Slowest relaxation of a stirred mixture of 3 species

N particles react by
2A ⇌ A + B, k = 1 forward, 2 back
A + B ⇌ A + C, k = 3 forward, 1 back
A + B ⇌ 2B, k = 1 forward, 2 back
A + B ⇌ 2C, k = 9 forward, 2 back
at rates k·nn′/N, or k·n(n − 1)/N for like reactants. Bound the master equation's least nonzero decay rate Δ, over all compositions, as N → ∞.

All bounds are rounded outwards (lower ones down, upper ones up). The percentage width comes from the printed bounds.

Write dp/dt = −Hp/N. Detailed balance holds at A:B:C = 2:1:3, so H is similar to a sum of positive terms hᵢⱼ, one for each pair of particles. Two particles: H = [[2,−2,0,0,0], [−2,15,−1,−4,−4], [0,−3,1,0,0], [0,−1,0,4,0], [0,−9,0,0,4]] on AA,AB,AC,BB,CC; and H = 0 on any other pair. So a pair term has norm at most 18.232.

Upper bounds. The fractions obey a′ = −a² − 8ab + 2b² + 2c², b′ = a² − 13ab + ac − 2b² + 2c², c′ = 21ab − ac − 4c². Near an equilibrium, linear observables are eigenfunctions up to an error of order 1/√N, so each nonzero eigenvalue x of the linearized dynamics is at least Δ. Its matrix is minus the Jacobian. For example, by composition A:B:C,
2:1:3 has [[6,6,−6], [3,15,−7], [−9,−21,13]]/3, x(3x² − 34x + 48) = 0, so Δ ≤ (17 − √145)/3 ≤ 1.6529.

Lower bounds. H² sums products of pair terms that coincide (≥ 0), share one particle (T) or are disjoint (R ≥ 0). If T + tR ≥ κH for n particles and some fixed t, averaging over the n-subsets of N particles gives T + tR(n − 3)/(N − 3) ≥ κH(N − 2)/(n − 2). For large N the left side is at most H², so Δ ≥ κ/(n − 2). For n = 3, κ is the least generalized eigenvalue away from the zero mode. On the class of connected states on which H acts:
AAA,AAB,AAC,ABB,ABC,ACC,BBB,BBC,BCC,CCC: H = [[6,−4,0,0,0,0,0,0,0,0], [−6,32,−2,−8,0,−4,0,0,0,0], [0,−6,4,0,−2,0,0,0,0,0], [0,−4,0,34,−1,0,−12,0,−4,0], [0,0,−2,−6,16,−2,0,−4,0,−12], [0,−18,0,0,−3,6,0,0,0,0], [0,0,0,−2,0,0,12,0,0,0], [0,0,0,0,−1,0,0,4,0,0], [0,0,0,−18,0,0,0,0,4,0], [0,0,0,0,−9,0,0,0,0,12]], T = [[36,−84,4,24,0,8,0,0,0,0], [−126,612,−40,−384,22,−76,72,0,24,0], [18,−120,16,48,−6,12,0,0,0,0], [18,−192,8,726,−34,14,−324,4,−76,12], [0,66,−6,−204,108,−12,36,−4,12,−108], [54,−342,18,126,−18,54,0,0,0,0], [0,6,0,−54,1,0,108,0,4,0], [0,0,0,6,−1,0,0,0,0,0], [0,54,0,−342,9,0,108,0,36,0], [0,0,0,54,−81,0,0,0,0,96]], κ = −1.889
That proves nothing.

Lower bounds on Δ as n grows. Knabe's version uses only the n-particle gap ε and the pair term's norm, and the other columns are κ/(n − 2):
n | largest matrix | gap ε of H ≥ | Knabe (ε − 18.232)/(n − 2) | t = 0 | t = 1 | t = 100 | seconds
3 | 10 | 1.794 | none | fails (≈ −1.9) | fails (≈ −1.9) | fails (≈ −1.9) | 0.01
4 | 15 | 4.399 | none | fails (≈ −0.30) | 0.588 | 1.37 | 0.02
5 | 21 | 6.245 | none | 0.486 | 1.07 | 1.635 | 0.02
7 | 36 | 9.632 | none | 1.07 | 1.35 | 1.6455 | 0.02
10 | 66 | 14.63 | none | 1.26 | 1.47 | 1.6488 | 0.03
15 | 136 | 22.92 | 0.360 | 1.40 | 1.55 | 1.6505 | 0.09
25 | 351 | 39.46 | 0.922 | 1.49 | 1.598 | 1.6516 | 0.7

So 1.6516 ≤ Δ ≤ 1.6529, a width of 0.079% of the upper bound. A worst state (uncertified) at n = 25, t = 100 has mean composition 34:18:48%, against 33:17:50% for the best equilibrium above.